The best order of 4 unequal ions on a ring

4 classical particles move on a circle of radius 1: 2 of kind A (charge q = 2), 1 of kind B (charge q = 3) and 1 of kind C (charge q = 6). A pair at chord distance r adds qq′/r. Find the order in the ground state, and enclose its energy E₀.

Bounds, including the cost of other orders, are rounded outwards (lower ones down, upper ones up), and the closest rival's energy down and its slack up. Percentages come from the printed bounds.

Clusters first. Each pair is best off diametrically opposite, which gives AA 1 × 2, AB 2 × 3, AC 2 × 6, BC 1 × 9. So E₀ ≥ 29. The sum of a triple's three such pair energies has the minimum (certified as below) AAB 9.206 (×1), AAC 15.816 (×1), ABC 20.409 (×2). Each pair lies in 2 triples, and dividing the total by 2 gives E₀ ≥ 32.92.

In a fixed cyclic order a pair's angle θ stays between 0 and 2π, and with r = 2 sin(θ/2) its energy has a second derivative of at least (1/8)qq′. Under shifts δ with Σqδ = 0, the pairs' Taylor terms ½ × (1/8)qq′(δ − δ′)² add up to (13/16)Σqδ², as Σq = 13. So trial angles with net torques G (per radian) bound their whole order by E ≥ E_trial − Σ (4/13)G²/q. Take ABAC at 0, 78, 156, 258 degrees. For each later particle, a row gives the distance, the pair energy and the torque on that particle, each calculated from the angles.
A₁ | 1.259, 4.76705, 2.9434 | 1.956, 2.04468, 0.2173 | 1.554, 7.72056, −3.126
B₂ | 1.259, 4.76705, 2.9434 | 2, 9, 0
A₃ | 1.554, 7.72056, 3.126
particle | G | slack
A₁ | −0.0347 | 0.00019
B₂ | 0 | 0
A₃ | 0.0347 | 0.00019
C₄ | 0 | 0
The rows' pair energies sum to 14.53229 + 13.76705 + 7.72056. The minimum for ABAC is therefore in [36.01951, 36.01990].

trial for ABAC | lower | upper | gap/E₀
equal spacing | 35.0 | 36.5 | 4.2%
equilibrium rounded to 5° | 35.956 | 36.040 | 0.23%
equilibrium rounded to 1° | 36.01951 | 36.01990 | 0.0011%
equilibrium rounded to 0.1° | 36.01977390 | 36.01977466 | 2.1×10⁻⁶%
Measured from the final upper bound, the cluster bounds leave 19% and 8.6%.

The closest rival, AABC, taken at 0, 67, 145, 259, has the torques −0.028, 0.111, −0.045, −0.038, so it can't go below its energy less its slack, 36.0763 − 0.0023 = 36.074. Certifying all 2 orders (up to rotation and reflection) at their equilibria, in interval arithmetic, took under 0.01 s.
rank | order | spacings, each to the nearest degree | E, at least
1 | ABAC | 78, 78, 102, 102 | 36.01977442
2 | AABC | 67, 77, 114, 101 | 36.0757
The first equilibrium's energy is at most 36.01977443. So 36.01977442 ≤ E₀ ≤ 36.01977443, and the ground state is ABAC. Any inequivalent order costs at least 0.055 more, about 0.15% of E₀.